Positive operators on three qubits: is (A + B)² ≥ A²?

X, Y, Z are Pauli matrices, and a string is a product of them. Show that A and B are nonnegative, and decide whether (A + B)² ≥ A², as it would be for numbers.
  (a) A = 8 + 2Z₁ − 2Z₂ + 4Y₁Y₃; B = 3 − 2X₁X₂ − X₁Z₂
  (b) A = 9 + 4Z₁ + 4Z₂ − Y₁Y₃; B = 2 + X₁X₂ + X₁Z₂
  (c) A = 5 + 2Z₁ − Z₂ − 3Y₁Y₃; B = 4 + 2X₁X₂ − 3X₁Z₂
  (d) A = 4 − 2Z₁ − Z₂ − Y₁Y₃; B = 3 − X₁X₂ − X₁Z₂

Bounds are rounded outwards (lower ones down, upper ones up).

(a) A sum Σ aP of mutually anticommuting strings squares to Σ a², so it is at least −√(Σ a²). Splitting the terms into such groups,
  2Z₁ + 4Y₁Y₃ ≥ −√(4 + 16) = −2√5
  −2Z₂ ≥ −2
and A ≥ 6 − 2√5 ≥ 1.52. Likewise
  −2X₁X₂ − X₁Z₂ ≥ −√(4 + 1) = −√5
and B ≥ 3 − √5 ≥ 0.76. If A and B commuted, that would settle it. But AB − BA = −8iY₁X₂ − 4iY₁Z₂ + 8iX₁Y₂ + 16iZ₁X₂Y₃ + 8iZ₁Z₂Y₃.

Anticommuting pairs drop out of the symmetric product: AB + BA = 48 + 12Z₁ + 4X₁ − 12Z₂ + 24Y₁Y₃ − 32X₁X₂ − 16X₁Z₂, and B² = 14 − 12X₁X₂ − 6X₁Z₂. The question is whether M = (A + B)² − A² = AB + BA + B² = 62 + 2H is nonnegative, where H = 6Z₁ + 2X₁ − 6Z₂ + 12Y₁Y₃ − 22X₁X₂ − 11X₁Z₂.

Take the state (unnormalized, with Z = 1 on ↑):
  4|↑↑↑⟩ − 2|↑↑↓⟩ + 2|↑↓↑⟩ + 3|↑↓↓⟩ + 5|↓↑↑⟩ + 5|↓↑↓⟩ + |↓↓↑⟩ − 2|↓↓↓⟩ on sites 1, 2 and 3, with ⟨X₁⟩ = 3/22, ⟨Z₁⟩ = −1/4, ⟨Z₂⟩ = 13/22, ⟨X₁X₂⟩ = 3/4, ⟨X₁Z₂⟩ = 7/22, ⟨Y₁Y₃⟩ = −23/44
This gives ⟨H⟩ = 6·(−1/4) + 2·(3/22) − 6·(13/22) + 12·(−23/44) − 22·(3/4) − 11·(7/22) = −683/22 ≤ −31.0454. Then ⟨M⟩ = 62 + 2·(−683/22) = −1/11 ≤ −0.0909, so the inequality is false. M's least eigenvalue (uncertified) is about −0.257.

(b) Grouping the terms,
  4Z₁ − Y₁Y₃ ≥ −√(16 + 1) = −√17
  4Z₂ ≥ −4
and A ≥ 5 − √17 ≥ 0.87. Likewise
  X₁X₂ + X₁Z₂ ≥ −√(1 + 1) = −√2
and B ≥ 2 − √2 ≥ 0.58. But AB − BA = 8iY₁X₂ + 8iY₁Z₂ + 8iX₁Y₂ + 2iZ₁X₂Y₃ + 2iZ₁Z₂Y₃.

Now AB + BA = 36 + 16Z₁ + 8X₁ + 16Z₂ − 4Y₁Y₃ + 18X₁X₂ + 18X₁Z₂, and B² = 6 + 4X₁X₂ + 4X₁Z₂. The question is whether M = AB + BA + B² = 42 + 2H is nonnegative, where H = 8Z₁ + 4X₁ + 8Z₂ − 2Y₁Y₃ + 11X₁X₂ + 11X₁Z₂.

Take the state:
  |↑↑↑⟩ − 2|↑↑↓⟩ − 2|↑↓↑⟩ + |↑↓↓⟩ + |↓↑↓⟩ − 4|↓↓↑⟩ + 6|↓↓↓⟩ on sites 1, 2 and 3, with ⟨X₁⟩ = 8/21, ⟨Z₁⟩ = −43/63, ⟨Z₂⟩ = −17/21, ⟨X₁X₂⟩ = −10/21, ⟨X₁Z₂⟩ = −32/63, ⟨Y₁Y₃⟩ = 2/9
This gives ⟨H⟩ = 8·(−43/63) + 4·(8/21) + 8·(−17/21) − 2·(2/9) + 11·(−10/21) + 11·(−32/63) = −1366/63 ≤ −21.6825. Then ⟨M⟩ = 42 + 2·(−1366/63) = −86/63 ≤ −1.3650, so the inequality is false. M's least eigenvalue is about −1.464.

(c) Grouping the terms,
  2Z₁ − 3Y₁Y₃ ≥ −√(4 + 9) = −√13
  −Z₂ ≥ −1
and A ≥ 4 − √13 ≥ 0.39. Likewise
  2X₁X₂ − 3X₁Z₂ ≥ −√(4 + 9) = −√13
and B ≥ 4 − √13 ≥ 0.39. But AB − BA = 8iY₁X₂ − 12iY₁Z₂ − 4iX₁Y₂ + 12iZ₁X₂Y₃ − 18iZ₁Z₂Y₃.

Now AB + BA = 40 + 16Z₁ + 6X₁ − 8Z₂ − 24Y₁Y₃ + 20X₁X₂ − 30X₁Z₂, and B² = 29 + 16X₁X₂ − 24X₁Z₂. The question is whether M = AB + BA + B² = 69 + 2H is nonnegative, where H = 8Z₁ + 3X₁ − 4Z₂ − 12Y₁Y₃ + 18X₁X₂ − 27X₁Z₂.

Take the state:
  3|↑↑↑⟩ − 2|↑↑↓⟩ + 2|↑↓↓⟩ + 2|↓↑↑⟩ − 5|↓↑↓⟩ − |↓↓↑⟩ − |↓↓↓⟩ on sites 1, 2 and 3, with ⟨X₁⟩ = 7/12, ⟨Z₁⟩ = −7/24, ⟨Z₂⟩ = ⟨X₁Z₂⟩ = 3/4, ⟨X₁X₂⟩ = −11/24, ⟨Y₁Y₃⟩ = 3/8
This gives ⟨H⟩ = 8·(−7/24) + 3·(7/12) − 4·(3/4) − 12·(3/8) + 18·(−11/24) − 27·(3/4) = −439/12 ≤ −36.5833. Then ⟨M⟩ = 69 + 2·(−439/12) = −25/6 ≤ −4.1666, so the inequality is false. M's least eigenvalue is about −4.333.

(d) Grouping the terms,
  −2Z₁ − Y₁Y₃ ≥ −√(4 + 1) = −√5
  −Z₂ ≥ −1
and A ≥ 3 − √5 ≥ 0.76. Likewise
  −X₁X₂ − X₁Z₂ ≥ −√(1 + 1) = −√2
and B ≥ 3 − √2 ≥ 1.58. But AB − BA = 4iY₁X₂ + 4iY₁Z₂ + 2iX₁Y₂ − 2iZ₁X₂Y₃ − 2iZ₁Z₂Y₃.

Now AB + BA = 24 − 12Z₁ + 2X₁ − 6Z₂ − 6Y₁Y₃ − 8X₁X₂ − 8X₁Z₂, and B² = 11 − 6X₁X₂ − 6X₁Z₂. The question is whether M = AB + BA + B² = 35 + 2H is nonnegative, where H = −6Z₁ + X₁ − 3Z₂ − 3Y₁Y₃ − 7X₁X₂ − 7X₁Z₂.

Grouping again,
  −6Z₁ − 7X₁X₂ − 7X₁Z₂ − 3Y₁Y₃ ≥ −√(36 + 49 + 49 + 9) = −√143
  X₁ − 3Z₂ ≥ −4 (term by term)
So M ≥ 27 − 2√143 ≥ 3.083, and here the inequality holds. M's least eigenvalue is about 7.319.